²⁷Na in the d5/2–s1/2–d3/2 shell model with a Gaussian force, spin 5/2

²⁷Na is modelled as three protons and eight neutrons outside an inert ¹⁶O core, in the finite basis of the orbits 0d5/2, 1s1/2 and 0d3/2 at ε = 0, 0.9 and 5.1 MeV. They interact only through the force v exp(−r₁₂²/(0.6 b)²), for oscillator orbitals of length b, with v = −60, −60, 12 and 12 MeV in triplet-even, singlet-even, triplet-odd and singlet-odd states. Bound E, the lowest of the 2,361 levels with spin I = 5/2.

Bounds are rounded outwards (lower ones down, upper ones up). Gaps come from the printed numbers, and each set of other percentages is rounded to sum to 100%, counting any unlisted rest.

Diagonal elements of the interaction V, in MeV:
d5/2–d5/2, J = 0…5: −1.99, −1.05, −0.47, −0.71, −0.23, −1.36
d5/2–s1/2, J = 2, 3: −0.43, −1.19 (T = 0) and −0.68, 0.09 (T = 1)
d5/2–d3/2, J = 1…4: −2.49, −1.13, −0.60, −1.36 (T = 0) and 0.15, −0.18, 0.06, −1.08 (T = 1)
s1/2–s1/2, J = 0, 1: −1.68, −1.68
s1/2–d3/2, J = 1, 2: −1.19, −0.68 (T = 0) and 0.09, −0.43 (T = 1)
d3/2–d3/2, J = 0…3: −1.27, −0.85, −0.27, −1.13
Between J = 0 pairs in d5/2, s1/2, d3/2, V ≈ [−1.99, −0.66, −1.75; −0.66, −1.68, −0.54; −1.75, −0.54, −1.27].

Average over all determinants of protons (d5/2)³, neutrons (d5/2)⁶ (s1/2)². Pair counts times means of the unrounded V, isospin 0 then 1, are 10.5·(−1.101) + 25.5·(−0.426) for d5/2–d5/2, 3·(−0.873) + 15·(−0.234) for d5/2–s1/2 and 1·(−1.683) for s1/2–s1/2. With Σε = 1.8, this centroid, taken without regard to spin, is −28.44.

H is the sum over 55 pairs of V + (ε₁ + ε₂)/10, whose lowest eigenvalues, with their (J, T), are at least −3.447 (0, 1), −3.415 (1, 0), −1.800 (3, 0) and −1.635 (2, 1). So E ≥ 55·(−3.447) ≥ −189.59. By Sasaki's bound one pair state holds at most (11 − 1)/2 = 5 pairs, so filling the multiplets gives E ≥ 15·(−3.447) + 15·(−3.415) + 25·(−1.800) ≥ −147.93.

Minimizing ⟨H⟩ over two-body density matrices that obey necessary conditions gives a lower bound. Coupled to good angular momentum, the matrix has 63 entries, with ⟨I²⟩ = 35/4 (which fixes the spin only on average) and ⟨T²⟩ ≥ 35/4. D, Q and G require ⟨O†O⟩ ≥ 0 for O = aa, a†a† and a†a, and T1 and T2 require ⟨O†O + OO†⟩ ≥ 0 for a†a†a† and a†a†a, in blocks labelled by the rank and isospin of O. Where a row's optimum clearly violates a block not yet imposed, one is named. The last row gives up isospin averaging, to fix exactly Z = 3 valence protons.
conditions | blocks, largest size | E ≥ | gap | violated eigenvalue | time
D | 10, 5 | −133.46 | 3343% | G(1, 0): −8.5 | 40 ms
DQ | 20, 5 | −130.59 | 3249% | G(1, 0): −4.5 | 70 ms
DG | 22, 8 | −40.18 | 285% | Q(3, 0): −0.22 | 90 ms
DQG | 32, 8 | −38.30 | 223% | T2(3/2, 1/2): −0.25 | 0.1 s
+T1 | 45, 22 | −36.45 | 163% | T2(3/2, 1/2): −0.087 | 0.2 s
+T2 | 60, 66 | −34.96 | 114% | – | 1 s
+sharp Z | 64, 130 | −32.58 | 36% | – | 20 s
From above, diagonalization (10,014 states, 2 s) gives −31.49. So −32.58 ≤ E ≤ −31.49 MeV, with the lower bound from the +sharp Z row, whose own certificate isn't printed. Gaps to that upper bound are shares of 3.05 MeV, the trial state's gain below the centroid.

In the trial state, the DQG certificate's squares make up its gap of 6.81 MeV (G 79%, D 13%, Q 8%). Of its 12 G blocks, these matter most. Listed, from unrounded values, are the lowest eigenvalue at the DQ optimum, the MeV lost if the block is dropped, its squares' value in the trial state, and the main transitions in its leading square.
block | eigenvalue | loss | value | transitions
(1, 0) | −4.50 | 16 | 0.41 | 63% d3/2→d5/2, 15% d3/2→d3/2, 9% s1/2→s1/2
(3, 0) | −2.54 | 4.4 | 0.94 | 53% d3/2→d5/2, 21% s1/2→d5/2, 17% d3/2→d3/2
(1, 1) | −1.76 | 3.3 | 2.54 | 51% d3/2→d5/2, 17% d5/2→d5/2, 15% s1/2→s1/2
(2, 0) | −3.25 | 2.3 | 0.61 | 49% d3/2→d5/2, 32% d3/2→s1/2, 5% s1/2→d3/2
(2, 1) | −0.79 | 0.58 | 0.81 | 29% d3/2→s1/2, 20% s1/2→d5/2, 18% d3/2→d3/2

The orbits' occupations (uncertified), and the number of pairs in the fullest J = 0 isotriplet:
optimum | d5/2 | s1/2 | d3/2 | pairs
DQ | 6.00 | 2.00 | 3.00 | 31.95
DQG | 6.96 | 2.32 | 1.73 | 1.77
+T1 | 7.43 | 2.30 | 1.27 | 2.37
+T2 | 8.00 | 2.20 | 0.80 | 2.24
diagonalization | 8.37 | 2.24 | 0.38 | 2.10

With ⟨H⟩ ≤ −31.49 added, the last rung proves that the lowest state has, on average, 6.79 to 8.86 nucleons in d5/2, 1.34 to 3.63 in s1/2 and 0.08 to 1.41 in d3/2. So d5/2 holds at least 0.14 fewer than the 9 of simple filling.